Bound states of a network with six attractive vertices and three leads

The wires are AB, AH, BC, BD, CE, DE, DF, FG, GH of length 1. Half-infinite leads start at F, G and H. A continuous ψ has the energy ∫ψ′² + Σαψ(vertex)², with α = −2 at A, B, C, E, F and H; α = 0 at D and G. Count the levels λ = −κ² below the continuum, and bound them.

Bounds on λ and κ are rounded outwards (lower ones down, upper ones up), and for the supersolution κ coth κℓ is rounded down and κ/sinh κℓ up. Percentages and factors come from the printed bounds, and are rounded up.

For given vertex values, named after the vertices, the least energy is approached with ψ linear on the wires and nearly constant on the leads:

B² + 3D² + 2G² − 2AB − 2AH − 2BC − 2BD − 2CE − 2DE − 2DF − 2FG − 2GH
= 2(G − F/2 − H/2)² − (1/2)(F + 2D + H)² + (B − A − C − D)² − (A + C + D + H)² + 5(D − E/5 + 2H/5)² − (1/5)(E + 5C − 2H)² + 5(C − H/5)² + (4/5)H².

With three negative squares, there are exactly three negative levels.

Cutting every wire at its midpoint lowers all levels, and forcing ψ = 0 at a vertex's neighbours raises the lowest. Either way, each attractive vertex is left at the centre of a star, whose κ solves one equation.

vertex | cut star | pinned star
A, C, E | κ[2 tanh(κ/2)] = 2, κ ≤ 1.544 | unbound: Σ1/ℓ = 2 ≥ 2
B | κ[3 tanh(κ/2)] = 2, κ ≤ 1.223 | unbound: Σ1/ℓ = 3 ≥ 2
F, H | κ[1 + 2 tanh(κ/2)] = 2, κ ≤ 1.028 | unbound: Σ1/ℓ = 2 ≥ 2

So λ₁ ≥ −2.39. No pinned star binds, though the network does.

For given vertex values, the least energy plus κ²∫ψ² is a quadratic form. Its matrix Q has the diagonal α + κ×(leads) + Σκ coth κℓ and the off-diagonals −κ/sinh κℓ. At κ = 1.34, (κ coth κℓ, κ/sinh κℓ) is (1.537, 0.754) for ℓ = 1. Rounded down and applied to (25, 26, 50, 13, 45, 5, 3, 9), Q gives

A: 1.074×25 − 0.754×(26 + 9) = 0.46
B: 2.611×26 − 0.754×(25 + 50 + 13) = 1.534
C: 1.074×50 − 0.754×(26 + 45) = 0.166
D: 4.611×13 − 0.754×(26 + 45 + 5) = 2.639
E: 1.074×45 − 0.754×(50 + 13) = 0.828
F: 2.414×5 − 0.754×(13 + 3) = 0.006
G: 4.414×3 − 0.754×(5 + 9) = 2.686
H: 2.414×9 − 0.754×(25 + 3) = 0.614

Such a positive vector with no negative row (a supersolution) makes Q positive semidefinite, so λ₁ ≥ −1.7956. In general Q has one negative pivot for each level below −κ². Take the pivots from A to H.

At κ = 1.329 they are 1.06, 2.05, 0.779, 4.21, 0.072, 1.78, 4.07, 0.127, and at 1.328 the negative one is H's −0.042, so −1.7663 ≤ λ₁ ≤ −1.7635.
At κ = 1.038 they are 0.671, 0.955, −0.069, 11.2, 4.95, 1.57, 3.26, 0.0044, and at 1.037 the negative ones are C's −0.074 and H's −0.0056, so −1.0775 ≤ λ₂ ≤ −1.0753.
At κ = 0.504 they are 0.167, −4.27, 0.382, 3.34, −2.29, 0.402, 0.382, 0.043, and at 0.503 the negative ones are B's −4.3, E's −2.3 and H's −0.055, so −0.2541 ≤ λ₃ ≤ −0.2530.

Against those upper bounds, κ² of the deepest cut stars overstates the binding energies by at most 36%, a factor of 2.3 and a factor of 9.5, and the supersolution, with κ set just above the numerical ground state's, overstates the first by at most 1.9%.

With R the inverse of the zero-energy form's matrix, changing one α by −1/Rᵥᵥ makes that form singular, and a level passes through zero.

vertex | α | Rᵥᵥ | the count becomes
A | −2 | 1/4 | 4 for α < −6
B | −2 | 5/4 | 4 for α < −14/5
C | −2 | 1/4 | 4 for α < −6
D | 0 | 1/4 | 4 for α < −4
E | −2 | 5/4 | 4 for α < −14/5
F | −2 | −3/4 | 2 for α ≥ −2/3
G | 0 | 1/4 | 4 for α < −4
H | −2 | 5/4 | 4 for α < −14/5